Density-matrix bounds for H₃SiPH⁻ as the Si–P bond stretches, (6e, 6o)

The model geometry is Cs, with these bond lengths in Å: Si–P 2.18; Si–H1 1.51; Si–H2, Si–H3 1.53; P–H4 1.44. Angles: H1–Si–P 110°, H2–Si–P 121°, H4–P–Si 92°. Dihedrals: H2–Si–P–H4 −62°, H1–Si–P–H4 180°. From there Si–P is set to r = 1.9, 2.18, 2.6, 3.2, 3.7, 4.4 and 5.4 Å, the pieces moving rigidly. At each point H is the Coulomb Hamiltonian of 6 electrons in the 6 natural orbitals of a ¹A′ CASSCF/cc-pVDZ solution, with 14 inner orbitals (10 a′, 4 a″) kept full. This finite model is defined by its integrals in double precision, and its lower bounds say nothing about the continuum.

Orbitals at 2.18 Å (Cs labels; main atomic weights; outer means beyond the valence shells):
1 (a′): σ(Si–H1, P–H4); P 3p 22%, H1 1s 21%, P 3s 16%
2 (a′): σ(Si–H1); H1 1s 35%, Si 3p 30%, P 3p 20%
3 (a′): σ(P–H4); P 3p 57%, H4 1s 31%
4 (a′): σ*(P–H4); P 3p 44%, H4 1s 35%
5 (a′): σ*(Si–H1); H1 1s 37%, Si 3p 34%
6 (a′): partly outer

E(r) is H's lowest singlet eigenvalue, in millihartree (mEh) from −631.986 hartree. The correlation energy will mean its depth below the restricted Hartree–Fock solution of H that is reached from Φ, the closed-shell determinant of these orbitals with most weight in that state. How do the lower bounds hold up along this path, and do MP2 or coupled cluster fall below them?

Energy bounds are rounded outwards (lower ones down, upper ones up), and MP2, CCSD and CCSD(T) energies towards E. The bounds' gaps, and the percentages that follow, come from the printed numbers.

⟨H⟩ is linear in the one- and two-electron density matrices (the moments), so its minimum under conditions that every state obeys is a lower bound, here certified in interval arithmetic. The minimizing moments are called the optimum. With annihilators a, occupations n = a†a and their total N, ⟨B†B⟩ ≥ 0 for any linear combination B of monomials aa (D), a†a† (Q) or a†a (G). For aaa (T1) or a†aa (T2), the three-electron terms cancel in ⟨B†B + BB†⟩ ≥ 0. The moments are spin-invariant, and obey the sum rules ⟨X(N − 6)⟩ = ⟨XS_z⟩ = 0 for X = 1 or a†a.

Full CI gives the trial state Ψ (¹A′), which is numerically exact, so the gaps below are the lower bounds' own slack.
r | natural occupations | weight of Φ | correlation energy | E ≤
1.9 Å | 1.99 1.98 1.97 0.03 0.02 0.01 | 0.97 | 39.0 | −0.546
2.18 Å | 1.98 1.98 1.97 0.03 0.02 0.02 | 0.97 | 39.1 | −39.392
2.6 Å | 1.98 1.98 1.95 0.05 0.02 0.02 | 0.95 | 44.9 | −20.540
3.2 Å | 1.98 1.98 1.88 0.12 0.02 0.02 | 0.92 | 54.4 | 23.711
3.7 Å | 1.98 1.98 1.80 0.20 0.02 0.02 | 0.88 | 61.1 | 50.367
4.4 Å | 1.98 1.98 1.62 0.38 0.02 0.02 | 0.79 | 73.9 | 73.598
5.4 Å | 1.98 1.98 1.24 0.76 0.02 0.02 | 0.60 | 98.8 | 86.542

Lower bounds, with each gap as a share of the correlation energy:
r | DQ | DQG | DQG+T1 | DQG+T1+T2
1.9 Å | −63.8 (162%) | −2.238 (4.3%) | −0.808 (0.67%) | −0.558 (0.031%)
2.18 Å | −81.9 (109%) | −41.83 (6.2%) | −39.656 (0.68%) | −39.405 (0.033%)
2.6 Å | −58.6 (85%) | −22.473 (4.3%) | −20.747 (0.46%) | −20.552 (0.027%)
3.2 Å | −38.2 (114%) | 21.743 (3.6%) | 23.538 (0.32%) | 23.699 (0.022%)
3.7 Å | −120.6 (280%) | 47.93 (4.0%) | 50.201 (0.27%) | 50.357 (0.016%)
4.4 Å | −226 (405%) | 70.68 (3.9%) | 73.453 (0.20%) | 73.587 (0.015%)
5.4 Å | −347 (439%) | 84.806 (1.8%) | 86.484 (0.059%) | 86.538 (0.0040%)
mean seconds | 0.2 | 0.3 | 0.5 | 2.6

Next is the DQG optimum, uncertified. An eigenvalue is the least value of a condition's mean square over B with coefficients of norm 1 (– if above −10⁻⁵).
r | DQG gap | largest difference from Ψ's occupations | T1 eigenvalue | T2 eigenvalue | gap closed by T1
1.9 Å | 1.692 | 0.0017 | −0.0029 | −0.0042 | 85%
2.18 Å | 2.438 | 0.0028 | −0.0035 | −0.0049 | 89%
2.6 Å | 1.933 | 0.0027 | −0.0035 | −0.0053 | 89%
3.2 Å | 1.968 | 0.0036 | −0.0051 | −0.0076 | 91%
3.7 Å | 2.437 | 0.0036 | −0.0073 | −0.012 | 93%
4.4 Å | 2.918 | 0.016 | −0.0093 | −0.016 | 95%
5.4 Å | 1.736 | 0.053 | −0.0099 | −0.012 | 97%

At 2.18 Å, Ψ has the leading weights |222000⟩ 0.968, |220200⟩ 0.0070, |202020⟩ 0.0034 (digits are occupations of that point's natural orbitals, in order). The DQG optimum violates T1, for example on orbitals 1 [σ(Si–H1, P–H4)], 2 [σ(Si–H1)], 3 [σ(P–H4)], 4 [σ*(P–H4)] and 5 [σ*(Si–H1)]. Take B₁ = a₄↑a₃↓a₂↑ and B₂ = a₅↓a₂↑a₁↑ (braces are anticommutators).
rounded mean of | Ψ | DQG
{B₁†, B₁} = n₂↑n₃↓n₄↑ + (1−n₂↑)(1−n₃↓)(1−n₄↑) = 1 − n₂↑ − n₃↓ − n₄↑ + n₂↑n₃↓ + n₂↑n₄↑ + n₃↓n₄↑ | 0.0036 | 0.0018
{B₂†, B₂} = n₁↑n₂↑n₅↓ + (1−n₁↑)(1−n₂↑)(1−n₅↓) | 0.0007 | 0.0003
{B₁†, B₂} = −[n₂↑ + (1−n₂↑)]a†₃↓a†₄↑a₅↓a₁↑ = −a†₃↓a†₄↑a₅↓a₁↑ | −0.0006 | −0.0015
In the last column the cross term's size exceeds the Cauchy–Schwarz limit √(0.0018×0.0003) = 0.0007. For B = B₁ + B₂, ⟨B†B + BB†⟩ = 0.0018 + 0.0003 − 2×0.0015 = −0.0009, against 0.0031 in Ψ. Alone, this 2×2 block gives E ≥ −41.81, closing 0.8% of the gap.

That optimum also violates T2, for example on orbitals 1 [σ(Si–H1, P–H4)], 3 [σ(P–H4)], 4 [σ*(P–H4)] and 5 [σ*(Si–H1)]. Take B₁ = a†₃↓a₅↑a₁↑ and B₂ = a†₅↓a₅↑a₄↑.
rounded mean of | Ψ | DQG
{B₁†, B₁} = n₁↑(1−n₃↓)n₅↑ + (1−n₁↑)n₃↓(1−n₅↑) = n₃↓ − n₁↑n₃↓ + n₁↑n₅↑ − n₃↓n₅↑ | 0.00346 | 0.00194
{B₂†, B₂} = n₄↑n₅↑(1−n₅↓) + (1−n₄↑)(1−n₅↑)n₅↓ | 0.00053 | 0.00054
{B₁†, B₂} = [n₅↑ + (1−n₅↑)]a†₁↑a†₅↓a₄↑a₃↓ = a†₁↑a†₅↓a₄↑a₃↓ | 0.00065 | 0.00152
In the last column the cross term's size exceeds the Cauchy–Schwarz limit √(0.00194×0.00054) = 0.00102. For B = B₁ − B₂, ⟨B†B + BB†⟩ = 0.00194 + 0.00054 − 2×0.00152 = −0.00056, against 0.00269 in Ψ. Alone, this 2×2 block gains next to nothing.

At 4.4 Å, where the DQG gap is largest in mEh, Ψ has the leading weights |222000⟩ 0.794, |220200⟩ 0.183, |202020⟩ 0.0093. The DQG optimum violates T1, for example on orbitals 1 [σ(Si–H1)], 3 [σ(Si–P)] and 6 [σ*(Si–H1)]. For B = a₆↓a₃↑a₁↑, {B†, B} = n₁↑n₃↑n₆↓ + (1−n₁↑)(1−n₃↑)(1−n₆↓) = 1 − n₁↑ − n₃↑ − n₆↓ + n₁↑n₃↑ + n₁↑n₆↓ + n₃↑n₆↓ has the rounded mean 0.000 in Ψ, but −0.007 in that optimum. Alone, this inequality gives E ≥ 71.812, closing 39% of the gap.

That optimum also violates T2, for example on orbitals 2 [σ(P–H4)], 3 [σ(Si–P)] and 5 [σ*(P–H4)]. For B = a†₃↓a₅↓a₂↑, {B†, B} = n₂↑(1−n₃↓)n₅↓ + (1−n₂↑)n₃↓(1−n₅↓) = n₃↓ − n₂↑n₃↓ + n₂↑n₅↓ − n₃↓n₅↓ has the rounded mean 0.000 in Ψ, but −0.008 in that optimum. Alone, this inequality gives E ≥ 71.698, closing 35% of the gap.

At 5.4 Å, Ψ has the leading weights |222000⟩ 0.604, |220200⟩ 0.373, |202020⟩ 0.0070. The DQG optimum violates T1, for example on orbitals 1 [σ(Si–H1)], 3 [σ(Si–P)] and 6 [σ*(Si–H1)]. For B = a₆↑a₃↑a₁↑, {B†, B} = n₁↑n₃↑n₆↑ + (1−n₁↑)(1−n₃↑)(1−n₆↑) = 1 − n₁↑ − n₃↑ − n₆↑ + n₁↑n₃↑ + n₁↑n₆↑ + n₃↑n₆↑ has the rounded mean 0.000 in Ψ, but −0.007 in that optimum. Alone, this inequality, the better of two tried, gives E ≥ 85.330, closing 30% of the gap.

MP2, CCSD (iterated from the CISD amplitudes) and CCSD(T) are floating-point values for the same H, on the restricted Hartree–Fock solution that Φ relaxes to. A value below a lower bound is marked with the first rung that shows it. Unmarked values lie above E.
r | HOMO–LUMO gap (hartree) | MP2 | CCSD | CCSD(T)
1.9 Å | 0.69 | 10.6 | −0.409 | −0.486
2.18 Å | 0.69 | −26.5 | −39.324 | −39.368
2.6 Å | 0.55 | −3.9 | −20.469 | −20.513
3.2 Å | 0.38 | 45.9 | 23.897 | 23.767
3.7 Å | 0.31 | 76.4 | 50.72 | 50.422
4.4 Å | 0.22 | 107.3 | 74.36 | 73.32 < DQG+T1
5.4 Å | 0.14 | 135.9 | 87.79 | 81.2 < DQG
CCSD(T) is below this H's exact energy at 4.4 Å and 5.4 Å, at 5.4 Å by at least 86.538 − 81.2 = 5.338 mEh (5.4% of the correlation energy).

One point's lower bound and another's upper bound enclose E(5.4 Å) − E(2.18 Å), which the trial energies put at 125.934.
conditions | at least | at most | width over that
DQG | 84.806 − (−39.392) = 124.198 | 86.542 − (−41.83) = 128.372 | 3.3%
DQG+T1 | 86.484 − (−39.392) = 125.876 | 86.542 − (−39.656) = 126.198 | 0.26%
DQG+T1+T2 | 86.538 − (−39.392) = 125.93 | 86.542 − (−39.405) = 125.947 | 0.013%
DQG proves that 2.18 Å is the lowest of these points in this orbital space, whereas DQ cannot rule out 1.9 Å, 2.6 Å, 3.7 Å, 4.4 Å or 5.4 Å.